Lower bounds from spin-reflection positivity for a C₁₂H₁₂ hydrocarbon with one square in the Pariser–Parr–Pople model

The molecule is C₁₂H₁₂, with the SMILES C=CC=C1C(=C)C(=CC=C)C1=C. Its 12 carbons, numbered in that order, have one π orbital each, and the 12 bonds are 1–2–3–4–5–6, 7–8–9–10, 11–12, 4–11, 5–7 and 7–11. The Hamiltonian is H = −Σ tᵢⱼhᵢⱼ + U Σ nᵢ↑nᵢ↓ + Σ Vᵢⱼ(nᵢ − 1)(nⱼ − 1), where hᵢⱼ = Σσ (c†ᵢσ cⱼσ + h.c.) hops along a bond. The hopping tᵢⱼ is 2.2 eV on 2–3, 4–5, 4–11, 5–7, 7–11 and 8–9, and 2.6 eV on the other bonds, with U = 11.13 eV. The geometry is idealized as flat, with bonds of 1.4 Å, regular rings, radial bonds from the rings and 120° angles in the chains; 1–2–3–4, 2–3–4–5, 11–7–8–9 and 7–8–9–10 are trans. The last sum has each pair of atoms once. At r Å apart, Vᵢⱼ is the Mataga–Nishimoto form U/(1 + Ur/14.4) rounded to 0.01 eV, which at the shortest distances gives 5.35 eV at 1.40 Å, 4.40 eV at 1.98 Å and 3.87 eV at 2.425 Å.

E(M) is the lowest energy of this finite lattice model with 12 π electrons and Sᶻ = M, that is, with total spin at least M. We certify these energies and the spin gap.

Bounds are rounded outwards (lower ones down, upper ones up), unless marked ≈. Differences and percentages come from the printed numbers, and errors marked < are rounded up.

Atoms 1, 3, 5, 8, 10 and 11 form one sublattice, against six in the other, and we start from half the difference, M = 0. Exchange particles and holes for the down spins, with a sign on one sublattice. A state becomes a 924×924 matrix W, indexed by the occupations a of six up electrons and b of six down holes. H acts as L(W) = TW + WT + D∘W, where T is the spinless hopping, ∘ multiplies entries, and D(a, b) = ½Σᵢⱼ Vᵢⱼ(aᵢ − bᵢ)(aⱼ − bⱼ) with Vᵢᵢ = 11.13 eV. Moving one electron from atom 1 to 2 costs D = 11.13 − 5.35 = 5.78 eV. The matrix V has no eigenvalue below 4.45 eV, so the cross term −a·Vb is minus a Gram matrix.

Replacing a Hermitian W by |W| can't raise that term and changes no other, so some lowest state has W₀ ⪰ 0 (Lieb). If W ≻ 0 and L(W) ⪰ eW, then E(0) tr(W₀W) = tr(W₀L(W)) ≥ e tr(W₀W). This matrix form of Barta's bound needs only 924×924 factorizations for 853,776 amplitudes. The Hückel levels are ±5.719, ±3.923, ±3.302, ±2.600, ±1.723 and ±0.931 eV. W = 1 has L(W) = 2T, so the lowest six give e ≈ 2×(−18.198) = −36.396 eV. The best determinant found gives −19.21232 eV and a converged Lanczos vector −22.21529 eV. Errors below are measured from the latter, as shares of the correlation energy between the two, 3.00297 eV.

The matrix exp(−βT) is a projected spin-density-wave state, and multiplying its entries by exp(−gD), a Jastrow factor, keeps it positive (β and g are in 1/eV). With tr W² = 1 and δ = 10⁻⁷ added to the diagonal, the largest e and the Rayleigh quotient bracket E(0) (a dash is below −100):

β | g = 0 | g = 0.02 | g = 0.05 | g = 0.07 | g = 0.1
0.15 | [−26.4, −15.6] | [−27.1, −14.7] | [−28.1, −13.2] | [−28.8, −12.2] | [−29.7, −10.7]
0.3 | [−78, −19.6] | [−30.2, −19.6] | [−24.3, −19.0] | [−25.1, −18.3] | [−26.3, −16.9]
0.4 | [–, −20.0] | [−65, −20.5] | [−23.5, −20.5] | [−23.8, −20.1] | [−25.0, −19.1]
0.7 | [–, −19.2] | [–, −20.4] | [−46, −21.56] | [−28.2, −21.81] | [−24.7, −21.51]
1.5 | [–, −18.2] | [–, −19.7] | [−77, −21.22] | [−56, −21.74] | [−46, −21.83]
3 | [–, −18.0] | [–, −19.5] | [–, −21.1] | [–, −21.65] | [–, −21.77]

The best lower bound here, at β = 0.4 and g = 0.05, errs by 43%, and the best upper bound, at β = 1.5 and g = 0.1, by 13%. The latter state's own lower bound is worse than that of W = 1. Lanczos vectors grown from W = 1 needn't be positive, so δ is tuned for their lower bounds.

steps | least eigenvalue of W | δ | E(0) ≥ | error | E(0) ≤ | error
4 | −0.04 | 0.1 | −28.76 | 218% | −17.395 | 161%
8 | −0.01 | 0.1 | −25.16 | 98% | −21.439 | 26%
12 | −0.008 | 0.1 | −28.35 | 204% | −22.176 | 1.3%
16 | −3×10⁻⁴ | 0.003 | −26.33 | 137% | −22.21436 | 0.031%
24 | −8×10⁻⁶ | 3×10⁻⁵ | −22.36 | 4.8% | −22.21529 | <0.0004%

After 80 Lanczos steps, W's eigenvalues begin 0.820, 0.280, 0.227, 0.201 and 0.196, and 12 of the 924 are below 10⁻⁷. With δ = 10⁻⁹ it proves −22.21531 ≤ E(0) ≤ −22.21529 eV, in 12 s. Other sectors go the same way.

M | size of W | free electrons | E(M) ≥ | E(M) ≤ | E(M) − E(M − 1)
0 | 924 | −36.396 | −22.2154 | −22.2152 | –
1 | 792 | −34.534 | −20.7446 | −20.7445 | [1.4706, 1.4709]
2 | 495 | −31.088 | −18.6302 | −18.6301 | [2.1143, 2.1145]
3 | 220 | −25.888 | −15.3759 | −15.3758 | [3.2542, 3.2544]
4 | 66 | −19.284 | −11.3562 | −11.3561 | [4.0196, 4.0198]
5 | 12 | −11.438 | −6.8735 | −6.8734 | [4.4826, 4.4828]
6 | 1 | 0.000 | 0.0000 | 0.0000 | [6.8734, 6.8735]

So the ground state is a singlet, and the lowest state of higher spin is 1.4706 to 1.4709 eV above it, against 1.862 eV for free electrons.